Which occupied and virtual blocks of T1 and T2 matter: 4 electrons in 5 orbitals of the triplet [C]=CO

The triplet C₂H₂O (SMILES [C]=CO, with its heavy atoms numbered from the left). Bond lengths in Å: C1–C2 1.34. We keep 4 electrons in 5 localized ROHF/def2-SVP orbitals of the triplet, and freeze the other 18. Filled in the mean field: 1 = sp(C1). Half filled: 2 = π(C1–C2), 3 = p(C1). Empty: 4 = π*(C1–C2), 5 = outer sp(C1). Outer orbitals lie beyond the valence shells.

H = Σ h_pq E_pq + ½ Σ (pq|rs)(E_pq E_rs − δ_qr E_ps), where E_pq = a_p†a_q + b_p†b_q, and a and b annihilate up and down electrons. Our bounds are for this finite model, defined by these rounded integrals, with h_pq = h_qp, (pq|rs) = (qp|rs) = (rs|pq) and all others zero. Repulsion integrals under 3 were replaced by their mean field. All energies are in millihartree.
h11 = −1895, h22 = −1500, h33 = −1674, h44 = −1383, h55 = −913, h12 = −23, h13 = 7, h14 = 32, h15 = 310, h23 = 2, h24 = −291, h25 = 31, h35 = 1, h45 = −1
(11|11) = 608, (11|22) = 363, (11|33) = 496, (11|44) = 449, (11|55) = 494, (22|22) = 437, (22|33) = 390, (22|44) = 445, (22|55) = 309, (33|33) = 527, (33|44) = 442, (33|55) = 414, (44|44) = 498, (44|55) = 373, (55|55) = 437
(12|12) = 30, (13|13) = 74, (14|14) = 63, (15|15) = 101, (23|23) = 14, (24|24) = 124, (25|25) = 8, (34|34) = 17, (35|35) = 24, (45|45) = 16
(11|12) = 20, (11|14) = −22, (11|15) = −142, (11|24) = 126, (11|25) = −14, (11|45) = 4, (22|12) = −6, (22|14) = 7, (22|15) = −64, (22|24) = −12, (22|25) = −7, (33|12) = 9, (33|13) = −6, (33|14) = −9, (33|15) = −115, (33|24) = 88, (33|25) = −11, (33|45) = 3, (44|15) = −100, (44|24) = 30, (44|25) = −10, (44|45) = 3, (55|12) = 19, (55|13) = −3, (55|14) = −13, (55|15) = −95, (55|24) = 97, (55|25) = −10
(12|14) = 36, (12|15) = −8, (12|24) = 16, (12|25) = −4, (12|45) = −9, (13|23) = 3, (13|35) = −20, (14|15) = 5, (14|24) = −10, (14|25) = −6, (14|45) = −16, (15|24) = −46, (15|25) = 10, (15|45) = −3, (23|34) = 12, (24|25) = −5, (25|45) = 10

We want the energy E of the lowest triplet to within 2, using only some blocks of the three-index conditions. A block takes each factor from one class of the mean field's orbitals: occupied (o), {1}; singly occupied (s), {2,3}; virtual (v), {4,5}. The variational 2-RDM (two-electron reduced density matrix) lower bound, or bootstrap, is a semidefinite program. Its unknowns are the one- and two-body moments (expectation values), and it minimizes ⟨H⟩ under conditions that the true state meets. The moments that it finds, the minimizer, need not be those of any state. They can be taken real, and averaged over spin rotations. For an open shell, averaging over rotations makes the program smaller but the bound weaker. We start with the sum rules ⟨N⟩ = 4, ⟨E_pq N⟩ = 4⟨E_pq⟩ and ⟨S²⟩ = 2, and with ⟨O†O⟩ ≥ 0 for every O that removes two electrons (the P condition), adds two (Q) or moves one (G). At each step we try further conditions, shortlist them, and from that list keep the cheapest that meets the target, or else the cheapest that gains at least half as much as the best. A new block can be a matrix of its own, or share one with other blocks, which adds the entries between them. If it joins the last matrix that we kept, we count only the rise in cost.

For orbital 1, say, α1 = a1†a1, β1 = b1†b1, α1′ = 1 − α1, n1 = E11, m1 = 2 − n1, q1 = n1 − 1, S1 is its spin, and s1 and d1 project on single and double occupation. A configuration lists the number of electrons in each orbital. The upper bound comes from a truncated configuration-interaction (CI) trial state, here CI in the configurations 21100, 12100, 11110, 01120, 02110, 01102, 10111 and 11101, at −4385.05. Its main configurations, with their weights rounded down, are 21100 97.1%, 01120 0.63%, 12100 0.56%, 11110 0.52%, 02110 0.42%, 01102 0.34%. We build several such states with the help of full CI, which is affordable here, and pick one with a small error. Full CI also guides the search, by showing how much is left to gain. Numbers are computed in floating point unless they are called proved. Proved bounds are rounded outwards. Unproved energies and gains can be off by 1 in their last digit, as we round them so that they add up. Working uses the printed numbers, an expectation value given without working uses the unrounded moments, and a 0 may be a small number rounded.

Step 1. P, Q and G give −4394.20, which leaves a gap of 9.15. We show a few of the moments, rounded, in units of 10⁻⁴. We mostly pick ones that differ a lot from the trial state's, or that a test below depends on.
moment | meaning | trial state | minimizer
d4 | π*(C1–C2) doubly occupied | 64 | 264
q2 | excess electrons in π(C1–C2) | 75 | 891
s2 | π(C1–C2) singly occupied | 9876 | 9078
q2q3 | excess electrons in π(C1–C2) times excess electrons in p(C1) | 0 | −424
S3·S4 | spin correlation of p(C1) and π*(C1–C2) | 29 | 149
E42 | an electron from π(C1–C2) to π*(C1–C2) | 119 | 369
E42² | a pair from π(C1–C2) to π*(C1–C2) | 0 | −686
Against the trial state, the minimizer changes the terms of H that move no electrons by +22.0. Among the others, it saves most on moving a pair from π(C1–C2) to π*(C1–C2) (−8.5), then an electron from π(C1–C2) to π*(C1–C2) (−8.3), then a pair from sp(C1) to π*(C1–C2) (−4.0).

To find the numbered tests, we scan thousands of simple three-index inequalities at the minimizer, and pick a few that it breaks, favouring short ones with a large estimated gain.

Erdahl's T2 condition is ⟨O†O + OO†⟩ ≥ 0 for any sum O of products of a creator followed by two annihilators. The three-body terms cancel.
(1) This tests the spins and occupations of p(C1) and π*(C1–C2) with the T2 operators u = b4†b3a4, v = α4a3 and w = β4a3, writing (u,v) for ⟨u†v + vu†⟩.
(u,u) = ⟨β3α4β4′ + β3′α4′β4⟩ = ⟨β4 + β3α4 − β3β4 − α4β4⟩ = 319 + 113 − 212 − 264 = −44, which is already impossible
(v,v) = ⟨α3α4 + α3′α4⟩ = ⟨α4⟩ = 319
(w,w) = ⟨α3β4 + α3′β4⟩ = ⟨β4⟩ = 319
(u,v) = ⟨−a3†b4†b3a4⟩ = 99
(u,w) = ⟨a3†b4†b3a4⟩ = −99
(v,w) = ⟨α4β4⟩ = 264
For O = 2u − v + w, (O,O) = 4(−44) + 319 + 319 − 4(99) + 4(−99) − 2(264) = −858, which is impossible. The trial state gives 129.

T1 is like T2, but for products of three annihilators.
(2) This tests the amplitude for moving an electron from π(C1–C2) to π*(C1–C2) with the T1 operators u = a2b3a4, v = b2a3a4 and w = a2b2a3.
(u,u) = ⟨α2β3α4 + α2′β3′α4′⟩ = ⟨1 − α2 − β3 − α4 + α2β3 + α2α4 + β3α4⟩ = 10000 − 5445 − 4786 − 319 + 1755 + 115 + 113 = 1433
(v,v) = ⟨β2α3α4 + β2′α3′α4′⟩ = ⟨1 − β2 − α3 − α4 + β2α3 + β2α4 + α3α4⟩ = 10000 − 5445 − 4786 − 319 + 1755 + 137 + 212 = 1554
(w,w) = ⟨α2β2α3 + α2′β2′α3′⟩ = ⟨1 − α2 − β2 − α3 + α2β2 + α2α3 + β2α3⟩ = 10000 − 5445 − 5445 − 4786 + 906 + 3265 + 1755 = 250
(u,v) = ⟨−a2†b3†b2a3⟩ = 1511
(u,w) = ⟨a4†b3†b2a3⟩ = −84
(v,w) = ⟨−a4†a2 + a4†a2β2 + a4†a2α3⟩ = −185 + 233 + 111 = 159
For O = 2u − 2v + w, (O,O) = 4(1433) + 4(1554) + 250 − 8(1511) + 4(−84) − 4(159) = −862, which is impossible. The trial state gives 296.

A condition's cost is its number of Lagrange multipliers: one for an equation or inequality, and r(r + 1)/2 for each spin block with r rows, which makes 1000 for P, Q and G. Its least eigenvalue is that of its matrix at the current minimizer, in the moments' units, with a row for each distinct product of operators. Its gain is the rise in the bound when we add it and solve again.
condition | cost | least eigenvalue | gain
T1 on oos | 3 | 4405 | 0.00
T1 on oov | 3 | 24 | 0.00
T1 on oss | 11 | −7.2 | 0.02
T1 on osv | 46 | −86 | 0.67
T1 on ovv | 11 | 260 | 0.00
T1 on sss | 3 | 6.3 | 0.00
T1 on ssv | 39 | −53 | 0.40
T1 on svv | 39 | 4291 | 0.00
T1 on vvv | 3 | 9576 | 0.00
T2 on o†oo | 1 | 9367 | 0.00
T2 on o†os | 13 | 19 | 0.00
T2 on o†ov | 13 | 326 | 0.00
T2 on o†ss | 11 | 95 | 0.00
T2 on o†sv | 46 | 4320 | 0.00
T2 on o†vv | 11 | 9305 | 0.00
T2 on s†oo | 3 | 4356 | 0.00
T2 on s†os | 46 | 81 | 0.00
T2 on s†ov | 46 | −82 | 0.38
T2 on s†ss | 39 | 180 | 0.00
T2 on s†sv | 172 | −31 | 0.16
T2 on s†vv | 39 | 4451 | 0.00
T2 on v†oo | 3 | 9069 | 0.00
T2 on v†os | 46 | 4238 | 0.00
T2 on v†ov | 46 | 9.3 | 0.00
T2 on v†ss | 39 | −5.4 | 0.01
T2 on v†sv | 172 | −143 | 0.82
T2 on v†vv | 39 | 21 | 0.00
We keep T1 on osv, and the gap falls to 8.48.

Step 2.
moment | meaning | trial state | minimizer
q2 | excess electrons in π(C1–C2) | 75 | 866
q3 | excess electrons in p(C1) | 0 | −339
s2 | π(C1–C2) singly occupied | 9876 | 9110
q2n4 | excess electrons in π(C1–C2) times electrons in π*(C1–C2) | 18 | −163
E42 | an electron from π(C1–C2) to π*(C1–C2) | 119 | 372

(3) This tests the amplitude for moving an electron from π(C1–C2) to π*(C1–C2) with the T2 operators u = a3†a2a4, v = b3†b2a4 and w = b3†a2b2.
(u,u) = ⟨α2α3′α4 + α2′α3α4′⟩ = ⟨α3 − α2α3 + α2α4 − α3α4⟩ = 4830 − 3303 + 78 − 185 = 1420
(v,v) = ⟨β2β3′α4 + β2′β3α4′⟩ = ⟨β3 − β2β3 + β2α4 − β3α4⟩ = 4830 − 3303 + 115 − 106 = 1536
(w,w) = ⟨α2β2β3′ + α2′β2′β3⟩ = ⟨β3 + α2β2 − α2β3 − β2β3⟩ = 4830 + 878 − 1791 − 3303 = 614
(u,v) = ⟨a2†b3†b2a3⟩ = −1512
(u,w) = ⟨a4†b3†b2a3⟩ = −109
(v,w) = ⟨−a4†a2β2 + a4†a2β3⟩ = −230 + 28 = −202
For O = 3u + 3v + w, (O,O) = 9(1420) + 9(1536) + 614 + 18(−1512) + 6(−109) + 6(−202) = −1864, which is impossible. The trial state gives 668.

(4) This tests the amplitude for moving two electrons from sp(C1) to π(C1–C2) and π*(C1–C2) with the T1 operators u = a2b2a4 and v = a1b1a2.
(u,u) = ⟨α2β2α4 + α2′β2′α4′⟩ = ⟨1 − α2 − β2 − α4 + α2β2 + α2α4 + β2α4⟩ = 10000 − 5433 − 5433 − 275 + 878 + 78 + 115 = −70, which is already impossible
(v,v) = ⟨α1β1α2 + α1′β1′α2′⟩ = ⟨α2 + α1′β1′ − α1′α2 − β1′α2⟩ = 5433 + 218 − 408 − 410 = 4833
(u,v) = ⟨−a4†b2†b1a1⟩ = 311
For O = 12u − v, (O,O) = 144(−70) + 4833 − 24(311) = −12711, which is impossible. The trial state gives 2039.

From here on we list a block on its own only if its least eigenvalue is negative, and among the six lowest for single blocks. We try only a few shared matrices: up to five that add a block to the last matrix that we kept and, from step 3, up to two that pair new blocks of the other type, T1 or T2. Where there are more to choose from, we compare their least eigenvalues, and favour low ones. We solve with 31 conditions, and list 10.
condition | cost | least eigenvalue | gain
T1 on oss | 11 | −22 | 0.11
T1 on ssv | 39 | −70 | 0.63
T2 on s†sv | 172 | −38 | 0.23
T2 on v†ss | 39 | −17 | 0.07
T2 on v†sv | 172 | −92 | 0.45
T1 on osv and oos in one matrix | 19 | −11 | 0.07
T1 on osv and oss in one matrix | 47 | −42 | 0.24
T1 on osv and ovv in one matrix | 47 | −39 | 0.41
T1 on osv and ssv in one matrix | 111 | −76 | 1.54
T1 on osv and svv in one matrix | 111 | −84 | 1.43
The last addition has raised the gain of T1 on ssv from 0.40 to 0.63. We keep T1 on osv and ssv in one matrix, and the gap falls to 6.94.

Step 3.
moment | meaning | trial state | minimizer
q2 | excess electrons in π(C1–C2) | 75 | 609
s2 | π(C1–C2) singly occupied | 9876 | 9337
q2n4 | excess electrons in π(C1–C2) times electrons in π*(C1–C2) | 18 | −47
E42 | an electron from π(C1–C2) to π*(C1–C2) | 119 | 347
E31E53 | electrons from sp(C1) to p(C1) and from p(C1) to outer sp(C1) | 443 | 1229

(5) This tests the amplitude for moving two electrons from sp(C1) to π(C1–C2) and π*(C1–C2) with the T1 operators u = a2b2a4, v = a2a3b3 and w = a1b1a2.
(u,u) = ⟨α2β2α4 + α2′β2′α4′⟩ = ⟨1 − α2 − β2 − α4 + α2β2 + α2α4 + β2α4⟩ = 3
(v,v) = ⟨α2α3β3 + α2′α3′β3′⟩ = ⟨1 − α2 − α3 − β3 + α2α3 + α2β3 + α3β3⟩ = 9
(w,w) = ⟨α1β1α2 + α1′β1′α2′⟩ = ⟨α2 + α1′β1′ − α1′α2 − β1′α2⟩ = 4824
(u,v) = ⟨−a4†b2†b3a3⟩ = 0
(u,w) = ⟨−a4†b2†b1a1⟩ = 333
(v,w) = ⟨a3†b3†b1a1⟩ = −65
For O = 18u − 3v − w, (O,O) = 324(3) + 9(9) + 4824 − 108(0) − 36(333) + 6(−65) = −6501, which is impossible. The trial state gives 4253.

(6) This tests the amplitude for moving an electron from sp(C1) to outer sp(C1) with the T2 operators u = b5†a3a5, v = b1†a3a5 and w = b5†a1a3.
(u,u) = ⟨α3α5β5′ + α3′α5′β5⟩ = ⟨β5 + α3α5 − α3β5 − α5β5⟩ = 86 + 32 − 55 − 54 = 9
(v,v) = ⟨β1′α3α5 + β1α3′α5′⟩ = ⟨1 − β1′ − α3 − α5 + β1′α3 + β1′α5 + α3α5⟩ = 10000 − 508 − 4874 − 86 + 298 + 84 + 32 = 4946
(w,w) = ⟨α1α3β5′ + α1′α3′β5⟩ = ⟨α3 − α1′α3 + α1′β5 − α3β5⟩ = 4874 − 194 + 84 − 55 = 4709
(u,v) = ⟨b5†b1 − b5†b1α3 − b5†b1α5⟩ = −38 − 188 − 0 = −226
(u,w) = ⟨−a5†a1α3 + a5†a1β5⟩ = −(−214) + 0 = 214
(v,w) = ⟨a5†b5†b1a1⟩ = −692
For O = 20u + v − w, (O,O) = 400(9) + 4946 + 4709 + 40(−226) − 40(214) − 2(−692) = −2961, which is impossible. The trial state gives 10792.

We solve with 32 conditions, and list 9.
condition | cost | least eigenvalue | gain
T2 on v†ss | 39 | −1.3 | 0.00
T2 on v†sv | 172 | −23 | 0.13
T1 on osv, ssv and oos in one matrix | 35 | −33 | 0.44
T1 on osv, ssv and oss in one matrix | 81 | −67 | 0.69
T1 on osv, ssv and ovv in one matrix | 81 | −39 | 0.50
T1 on osv, ssv and sss in one matrix | 35 | −85 | 0.55
T1 on osv, ssv and svv in one matrix | 179 | −57 | 1.31
T2 on v†ss and v†sv in one matrix | 355 | −30 | 0.30
T2 on v†sv and v†vv in one matrix | 355 | −29 | 0.21
We keep T1 on osv, ssv and oss in one matrix, and the gap falls to 6.25.

Step 4.
moment | meaning | trial state | minimizer
q2 | excess electrons in π(C1–C2) | 75 | 498
s2 | π(C1–C2) singly occupied | 9876 | 9441
E21 | an electron from sp(C1) to π(C1–C2) | −802 | −1481
E42 | an electron from π(C1–C2) to π*(C1–C2) | 119 | 230
E42² | a pair from π(C1–C2) to π*(C1–C2) | 0 | −319
Against the trial state, the minimizer changes the terms of H that move no electrons by +13.3. Among the others, it saves most on moving an electron from π(C1–C2) to π*(C1–C2) (−4.7), then a pair from π(C1–C2) to π*(C1–C2) (−4.0), then an electron from sp(C1) to outer sp(C1) (−3.5).

(7) This tests the amplitude for moving two electrons from sp(C1) to π(C1–C2) and π*(C1–C2) with the T1 operators u = a2b2a4, v = a1b2a4 and w = a1b1a2.
(u,u) = ⟨α2β2α4 + α2′β2′α4′⟩ = ⟨1 − α2 − β2 − α4 + α2β2 + α2α4 + β2α4⟩ = 6
(v,v) = ⟨α1β2α4 + α1′β2′α4′⟩ = ⟨α1′ − α1′β2 − α1′α4 + β2α4⟩ = 98
(w,w) = ⟨α1β1α2 + α1′β1′α2′⟩ = ⟨α2 + α1′β1′ − α1′α2 − β1′α2⟩ = 4834
(u,v) = ⟨−a2†a1 + a2†a1β2 + a2†a1α4⟩ = −9
(u,w) = ⟨−a4†b2†b1a1⟩ = 338
(v,w) = ⟨a4†b2†b1a2⟩ = −419
For O = 12u − 3v − w, (O,O) = 144(6) + 9(98) + 4834 − 72(−9) − 24(338) + 6(−419) = −3398, which is impossible. The trial state gives 2107.

We solve with 31 conditions, and list 10.
condition | cost | least eigenvalue | gain
T1 on sss | 3 | −3.4 | 0.00
T2 on v†ss | 39 | −6.3 | 0.01
T2 on v†sv | 172 | −23 | 0.12
T1 on osv, ssv, oss and oos in one matrix | 43 | −27 | 0.40
T1 on osv, ssv, oss and oov in one matrix | 43 | −4.7 | 0.03
T1 on osv, ssv, oss and ovv in one matrix | 98 | −34 | 0.62
T1 on osv, ssv, oss and sss in one matrix | 43 | −17 | 0.10
T1 on osv, ssv, oss and svv in one matrix | 213 | −61 | 1.62
T2 on s†ov and s†vv in one matrix | 157 | −60 | 0.54
T2 on v†sv and v†vv in one matrix | 355 | −27 | 0.19
We keep T1 on osv, ssv, oss and svv in one matrix, and the gap falls to 4.63.

Step 5.
moment | meaning | trial state | minimizer
q2 | excess electrons in π(C1–C2) | 75 | 448
s2 | π(C1–C2) singly occupied | 9876 | 9477
q2n4 | excess electrons in π(C1–C2) times electrons in π*(C1–C2) | 18 | −61
E42 | an electron from π(C1–C2) to π*(C1–C2) | 119 | 300
E42² | a pair from π(C1–C2) to π*(C1–C2) | 0 | −299

(8) This tests the amplitude for moving two electrons from sp(C1) to π(C1–C2) and π*(C1–C2) with the T1 operators u = a2b2a4, v = a1b1a2 and w = a1a4b4.
(u,u) = ⟨α2β2α4 + α2′β2′α4′⟩ = ⟨1 − α2 − β2 − α4 + α2β2 + α2α4 + β2α4⟩ = 10000 − 5224 − 5224 − 206 + 485 + 80 + 95 = 6
(v,v) = ⟨α1β1α2 + α1′β1′α2′⟩ = ⟨α2 + α1′β1′ − α1′α2 − β1′α2⟩ = 5224 + 175 − 311 − 286 = 4802
(w,w) = ⟨α1α4β4 + α1′α4′β4′⟩ = ⟨α1′ − α1′α4 − α1′β4 + α4β4⟩ = 439 − 144 − 171 + 120 = 244
(u,v) = ⟨−a4†b2†b1a1⟩ = 306
(u,w) = ⟨−a1†b4†b2a2⟩ = −1
(v,w) = ⟨−a4†b4†b1a2⟩ = −295
For O = 15u − v − w, (O,O) = 225(6) + 4802 + 244 − 30(306) − 30(−1) + 2(−295) = −3344, which is impossible. The trial state gives 2852.

We solve with 30 conditions, and list 10.
condition | cost | least eigenvalue | gain
T1 on sss | 3 | −2.7 | 0.00
T2 on v†ss | 39 | −2.1 | 0.00
T2 on v†sv | 172 | −16 | 0.06
T1 on osv, ssv, oss, svv and oos in one matrix | 59 | −22 | 0.27
T1 on osv, ssv, oss, svv and oov in one matrix | 59 | −10 | 0.08
T1 on osv, ssv, oss, svv and ovv in one matrix | 132 | −32 | 0.58
T1 on osv, ssv, oss, svv and sss in one matrix | 59 | −16 | 0.13
T1 on osv, ssv, oss, svv and vvv in one matrix | 59 | −0.92 | 0.01
T2 on v†sv and v†vv in one matrix | 355 | −22 | 0.13
T2 on v†ov and v†sv in one matrix | 378 | −19 | 0.08
We keep T1 on osv, ssv, oss, svv and ovv in one matrix, and the gap falls to 4.05.

Step 6.
moment | meaning | trial state | minimizer
m1 | holes in sp(C1) | 431 | 826
q2 | excess electrons in π(C1–C2) | 75 | 400
s2 | π(C1–C2) singly occupied | 9876 | 9549
E42 | an electron from π(C1–C2) to π*(C1–C2) | 119 | 251
E42² | a pair from π(C1–C2) to π*(C1–C2) | 0 | −245

We solve with 28 conditions, and list 8.
condition | cost | least eigenvalue | gain
T1 on sss | 3 | −7.1 | 0.02
T2 on v†sv | 172 | −6.5 | 0.01
T1 on osv, ssv, oss, svv, ovv and oos in one matrix | 67 | −22 | 0.23
T1 on osv, ssv, oss, svv, ovv and oov in one matrix | 67 | −7.4 | 0.10
T1 on osv, ssv, oss, svv, ovv and sss in one matrix | 67 | −9.7 | 0.09
T1 on osv, ssv, oss, svv, ovv and vvv in one matrix | 67 | −5.4 | 0.08
T2 on v†sv and v†vv in one matrix | 355 | −11 | 0.03
T2 on v†os and v†sv in one matrix | 378 | −9.6 | 0.03
We keep T1 on osv, ssv, oss, svv, ovv and oos in one matrix, and the gap falls to 3.82.

Step 7.
moment | meaning | trial state | minimizer
q2 | excess electrons in π(C1–C2) | 75 | 381
s2 | π(C1–C2) singly occupied | 9876 | 9555
s3 | p(C1) singly occupied | 10000 | 9916
q2q3 | excess electrons in π(C1–C2) times excess electrons in p(C1) | 0 | −101
E42 | an electron from π(C1–C2) to π*(C1–C2) | 119 | 246
Against the trial state, the minimizer changes the terms of H that move no electrons by +9.2. Among the others, it saves most on moving an electron from π(C1–C2) to π*(C1–C2) (−3.7), then a pair from π(C1–C2) to π*(C1–C2) (−2.7), then an electron from sp(C1) to outer sp(C1) (−2.6).

(9) This tests a diagonal element of T1 on π(C1–C2) and p(C1), with u = a2a3b3.
(u,u) = ⟨α2α3β3 + α2′α3′β3′⟩ = ⟨1 − α2 − α3 − β3 + α2α3 + α2β3 + α3β3⟩ = 10000 − 5190 − 4958 − 4958 + 3323 + 1775 + 0 = −8, which is impossible. The trial state gives 0.

We solve with 26 conditions, and list 7.
condition | cost | least eigenvalue | gain
T1 on sss | 3 | −8.7 | 0.03
T2 on v†sv | 172 | −8.7 | 0.02
T1 on osv, ssv, oss, svv, ovv, oos and oov in one matrix | 71 | −7.3 | 0.09
T1 on osv, ssv, oss, svv, ovv, oos and sss in one matrix | 71 | −13 | 0.13
T1 on osv, ssv, oss, svv, ovv, oos and vvv in one matrix | 71 | −6.5 | 0.14
T2 on v†sv and v†vv in one matrix | 355 | −13 | 0.04
T2 on o†sv and v†sv in one matrix | 378 | −10 | 0.04
We keep T1 on osv, ssv, oss, svv, ovv, oos and vvv in one matrix, and the gap falls to 3.68.

We stop here, at our limit of seven steps.

T2′ extends T2 by letting each of its two squares add its own single annihilators, on any of the same orbitals, to O.
These seven additions cost 721, and fall short of the target. For comparison, P, Q and G would leave 2.80 with all of T1 at a cost of 875, or 2.35 with all of T2′ at a cost of 10455.

For the member of the multiplet with Sz = S, which S₊ annihilates, instead of the average over rotations, P, Q and G alone would cost 2795 and leave an energy gap of 0.88.

For the conditions that we kept, the Lagrange multipliers write H as a constant plus terms with nonnegative expectation values (a sum-of-squares certificate, too long to print). Rounding them and the trial state, checking in exact arithmetic and rounding the result outwards proves −4388.74 ≤ E ≤ −4385.04.
Evaluating the certificate in the trial state shows where the remaining gap is, rounded so as to add up: 1.21 in P, 0.18 in Q, 0.63 in G and 1.66 in T1 on osv, ssv, oss, svv, ovv, oos and vvv in one matrix. Full CI gives −4385.86, so 0.81 of the gap is the trial state's own error.